Frustrating spins 1 on a butterfly

All 4 sites have spin s = 1. H = Σ J Sᵢ·Sⱼ over 5 bonds:
J = 2 on 2–3, 2–4
J = 1 on 1–2
J = x on 1–3, 1–4
As x rises from 0, bound the first point x* at which the ground state's total spin changes.

Bounds are rounded outwards (lower ones down, upper ones up), and the intercepts and slopes of the states' lines are rounded up. Percentages come from the printed bounds.

Write H = A + xB. For x ≤ 0, Lieb–Mattis applies to the sublattices {1,3,4} and {2}, of spins 3×1 = 3 and 1, so S = 2. Let E be the lowest energy with S = 2, and F that of the other 4 sectors. Certified diagonalization (<0.1 s) gives, at x = 0:
S | multiplets | energy ≥ | slope ⟨B⟩ ≤
0 | 3 | −5.001 | −2.999
1 | 6 | −5.733 | −1.133
2 | 6 | −6.796 | 1.920
3 | 3 | −1.829 | 1.915
4 | 1 | 4.999 | 2.001

Split B into solvable pieces, with S(…) summing spins:
  S₁·S(3,4) ≥ −1×(2 + 1) = −3
So B ≥ −3. By Weyl, F ≥ −5.733 − 3x while E's state at x = 0 gives E ≤ −6.795 + 1.92x, so x* ≥ 1.062/4.92 ≥ 0.215.

E and F are concave, so they lie above their chords and below their states' lines ⟨A⟩ + x⟨B⟩. The spin holds while one of E's lines is under F's chords, and has changed once one of F's lines is under E's chords. A coarse scan first finds the spin changed at x = 0.5, so start there.
x = 0.5: E ≥ −5.854 with line −6.77 + 1.833x, and F ≥ −6.501 (S = 0) with line −4.999 − 2.999x.
  −6.77 + 1.833x minus F's chord is −1.037 at 0 and 0.6475 at 0.5, so x* ≥ 0.5×1.037/1.6845 ≥ 0.307.
  S = 1's line from x = 0, −5.732 − 1.133x, minus E's chord is 1.064 at 0 and −0.4445 at 0.5, so x* ≤ 0.5×1.064/1.5085 ≤ 0.353.
x = 0.33: E ≥ −6.17 with line −6.787 + 1.874x, and F ≥ −6.116 (S = 1) with line −5.72 − 1.196x.
  [0, 0.33] is safe: at worst, at 0.33, −6.168 < −6.116.
  −6.787 + 1.874x minus F's chord is −0.05258 at 0.33 and 0.651 at 0.5, so x* ≥ 0.33 + 0.17×0.05258/0.70358 ≥ 0.3427.
  −5.72 − 1.196x minus E's chord is 0.05532 at 0.33 and −0.464 at 0.5, so x* ≤ 0.33 + 0.17×0.05532/0.51932 ≤ 0.3482.
x = 0.35: E ≥ −6.1317 with line −6.7859 + 1.8694x, and F ≥ −6.1397 (S = 1) with line −5.7192 − 1.2011x.
  −6.7859 + 1.8694x minus F's chord is −0.052998 at 0.33 and 0.00809 at 0.35, so x* ≥ 0.33 + 0.02×0.052998/0.061088 ≥ 0.3473.
  −5.7192 − 1.2011x minus E's chord is 0.054437 at 0.33 and −0.007885 at 0.35, so x* ≤ 0.33 + 0.02×0.054437/0.062322 ≤ 0.3475.

So 0.3473 ≤ x* ≤ 0.3475. The width is 0.058% of the lower end, and Weyl's bound reached 62% of that end. To first order in x, S = 1 would cross at (−5.733 + 6.796)/(1.92 + 1.133) ≈ 0.348. Classical spins start to cant near 0.400. Further diagonalization finds a ground state with S = 1 at x = 0.349; S = 0 at x = 0.5, 1, 1.5, 2, 3, 5 and 10.